Sharing the field among bonds: the XYZ model in a field on a tetrahedron

Each site has a spin ½ with Pauli matrices X, Y, Z, and a string is a product of these. Enclose the lowest eigenvalue E₀ of
  (a) H = −2X₁X₂ + Y₁Y₂ + Z₁Z₂ − 2X₁X₃ + Y₁Y₃ + Z₁Z₃ − 2X₁X₄ + Y₁Y₄ + Z₁Z₄ − 2X₂X₃ + Y₂Y₃ + Z₂Z₃ − 2X₂X₄ + Y₂Y₄ + Z₂Z₄ − 2X₃X₄ + Y₃Y₄ + Z₃Z₄ − 2Z₁ − 2Z₂ − 2Z₃ − 2Z₄
  (b) H = −5X₁X₂ − 5X₁X₃ − 5X₁X₄ − 5X₂X₃ − 5X₂X₄ − 5X₃X₄ − 6Z₁ − 6Z₂ − 6Z₃ − 6Z₄
  (c) H = −5X₁X₂ − 5X₁X₃ − 3X₁X₄ − 3X₂X₃ − 5X₂X₄ − 5X₃X₄ − 8Z₁ − 8Z₂ − 8Z₃ − 8Z₄

Bounds are rounded outwards (lower ones down, upper ones up). Percentages come from the rounded numbers as printed.

(a) Giving each term its own lowest eigenvalue, E₀ ≥ −32. On one bond, ZZ = q = ±1 is conserved, so YY = −qXX and the second Z is q times the first. That leaves two anticommuting strings, so xXX + yYY + zZZ with fields −b and −b′ has the lowest level qz − √((x − qy)² + (b + qb′)²), listed below for q = 1 and then −1. Each site's field may be divided among its bonds so as to raise the total. Split H into the left sides of
  −2X₁X₂ + Y₁Y₂ + Z₁Z₂ − Z₁ − (1/2)Z₂ ≥ min(1 − √(3² + (3/2)²), −1 − √(1² + (1/2)²)) = 1 − 3√5/2
  −2X₁X₃ + Y₁Y₃ + Z₁Z₃ − (1/2)Z₁ − Z₃ ≥ 1 − 3√5/2
  −2X₁X₄ + Y₁Y₄ + Z₁Z₄ − (1/2)Z₁ − Z₄ ≥ 1 − 3√5/2
  −2X₂X₃ + Y₂Y₃ + Z₂Z₃ − Z₂ − (1/2)Z₃ ≥ 1 − 3√5/2
  −2X₂X₄ + Y₂Y₄ + Z₂Z₄ − (1/2)Z₂ − (1/2)Z₄ ≥ min(1 − √(3² + 1²), −1 − √(1² + 0²)) = 1 − √10
  −2X₃X₄ + Y₃Y₄ + Z₃Z₄ − (1/2)Z₃ − (1/2)Z₄ ≥ 1 − √10
So E₀ ≥ 6 − 6√5 − 2√10 ≥ −13.7410.

For an upper bound, take these blocks side by side (unnormalized, with Z = 1 on ↑):
  4|↑⟩ + 3|↓⟩ on site 1, with ⟨X₁⟩ = 24/25, ⟨Y₁⟩ = 0, ⟨Z₁⟩ = 7/25
  5|↑⟩ + 4|↓⟩ on site 2, with ⟨X₂⟩ = 40/41, ⟨Y₂⟩ = 0, ⟨Z₂⟩ = 9/41
  5|↑⟩ + 4|↓⟩ on site 3, with ⟨X₃⟩ = 40/41, ⟨Y₃⟩ = 0, ⟨Z₃⟩ = 9/41
  5|↑⟩ + 4|↓⟩ on site 4, with ⟨X₄⟩ = 40/41, ⟨Y₄⟩ = 0, ⟨Z₄⟩ = 9/41
A term's mean is the product of its parts' means in the blocks. This gives ⟨H⟩ = −2·(24/25)·(40/41) + (7/25)·(9/41) − 2·(24/25)·(40/41) + (7/25)·(9/41) − 2·(24/25)·(40/41) + (7/25)·(9/41) − 2·(40/41)·(40/41) + (9/41)·(9/41) − 2·(40/41)·(40/41) + (9/41)·(9/41) − 2·(40/41)·(40/41) + (9/41)·(9/41) − 2·(7/25) − 2·(9/41) − 2·(9/41) − 2·(9/41) ≤ −12.8785.

Hence −13.7410 ≤ E₀ ≤ −12.8785, a gap of 6.7% of the trial energy's depth below the spectrum's mean (at 0). Numerically (uncertified) E₀ ≈ −12.9403, so the lower bound has 93% of the slack.

(b) Term by term, E₀ ≥ −54. Split H into the left sides of
  −5X₁X₂ − 2Z₁ − 2Z₂ ≥ min(−√(5² + 4²), −√(5² + 0²)) = −√41
  −5X₁X₃ − 2Z₁ − 2Z₃ ≥ −√41
  −5X₁X₄ − 2Z₁ − 2Z₄ ≥ −√41
  −5X₂X₃ − 2Z₂ − 2Z₃ ≥ −√41
  −5X₂X₄ − 2Z₂ − 2Z₄ ≥ −√41
  −5X₃X₄ − 2Z₃ − 2Z₄ ≥ −√41
So E₀ ≥ −6√41 ≥ −38.4188.

For an upper bound, take these blocks side by side:
  3|↑⟩ + 2|↓⟩ on site 1, with ⟨X₁⟩ = 12/13, ⟨Z₁⟩ = 5/13
  3|↑⟩ + 2|↓⟩ on site 2, with ⟨X₂⟩ = 12/13, ⟨Z₂⟩ = 5/13
  3|↑⟩ + 2|↓⟩ on site 3, with ⟨X₃⟩ = 12/13, ⟨Z₃⟩ = 5/13
  3|↑⟩ + 2|↓⟩ on site 4, with ⟨X₄⟩ = 12/13, ⟨Z₄⟩ = 5/13
This gives ⟨H⟩ = −5·(12/13)·(12/13) − 5·(12/13)·(12/13) − 5·(12/13)·(12/13) − 5·(12/13)·(12/13) − 5·(12/13)·(12/13) − 5·(12/13)·(12/13) − 6·(5/13) − 6·(5/13) − 6·(5/13) − 6·(5/13) = −5880/169 ≤ −34.7928.

Hence −38.4188 ≤ E₀ ≤ −34.7928, a gap of 10% of the trial energy's depth below the spectrum's mean (at 0). Numerically E₀ ≈ −35.5297, so the lower bound has 80% of the slack.

(c) Term by term, E₀ ≥ −58. Split H into the left sides of
  −5X₁X₂ − 3Z₁ − 3Z₂ ≥ min(−√(5² + 6²), −√(5² + 0²)) = −√61
  −5X₁X₃ − (5/2)Z₁ − (7/2)Z₃ ≥ min(−√(5² + 6²), −√(5² + 1²)) = −√61
  −3X₁X₄ − (5/2)Z₁ − (3/2)Z₄ ≥ min(−√(3² + 4²), −√(3² + 1²)) = −5
  −3X₂X₃ − 2Z₂ − 2Z₃ ≥ min(−√(3² + 4²), −√(3² + 0²)) = −5
  −5X₂X₄ − 3Z₂ − 3Z₄ ≥ −√61
  −5X₃X₄ − (5/2)Z₃ − (7/2)Z₄ ≥ −√61
So E₀ ≥ −10 − 4√61 ≥ −41.2410.

For an upper bound, start from the state with Z₁ = Z₂ = Z₃ = Z₄ = 1. With c = cos θ and s = sin θ, U = exp(iθG/2) has U†PU = cP + i·sPG if P anticommutes with G. Apply U in turn for
  G = X₂Y₄, c₁ = 24/25, s₁ = −7/25
  G = Y₁X₂, c₂ = 12/13, s₂ = −5/13
  G = X₁Y₃, c₃ = 12/13, s₃ = −5/13
  G = X₃Y₄, c₄ = 12/13, s₄ = −5/13
Only products of the fixed strings have nonzero means in the starting state, so ⟨X₁X₂⟩ = −s₂ = 5/13, ⟨X₁X₃⟩ = −s₃ = 5/13, ⟨X₁X₄⟩ = s₁s₂c₄ + c₁s₃s₄ = 204/845, ⟨X₂X₃⟩ = s₂s₃ = 25/169, ⟨X₂X₄⟩ = −s₁c₄ − c₁s₂s₃s₄ = 17196/54925, ⟨X₃X₄⟩ = −s₁s₂s₃c₄ − c₁s₄ = 4476/10985, ⟨Z₁⟩ = c₂c₃ = 144/169, ⟨Z₂⟩ = c₁c₂ = 288/325, ⟨Z₃⟩ = c₃c₄ = 144/169, ⟨Z₄⟩ = c₁c₄ − s₁s₂s₃s₄ = 47797/54925. This gives ⟨H⟩ = −5·(5/13) − 5·(5/13) − 3·(204/845) − 3·(25/169) − 5·(17196/54925) − 5·(4476/10985) − 8·(144/169) − 8·(288/325) − 8·(144/169) − 8·(47797/54925) ≤ −36.3010.

Hence −41.2410 ≤ E₀ ≤ −36.3010, a gap of 14% of the trial energy's depth below the spectrum's mean (at 0). Numerically E₀ ≈ −37.9659, so the lower bound has 66% of the slack.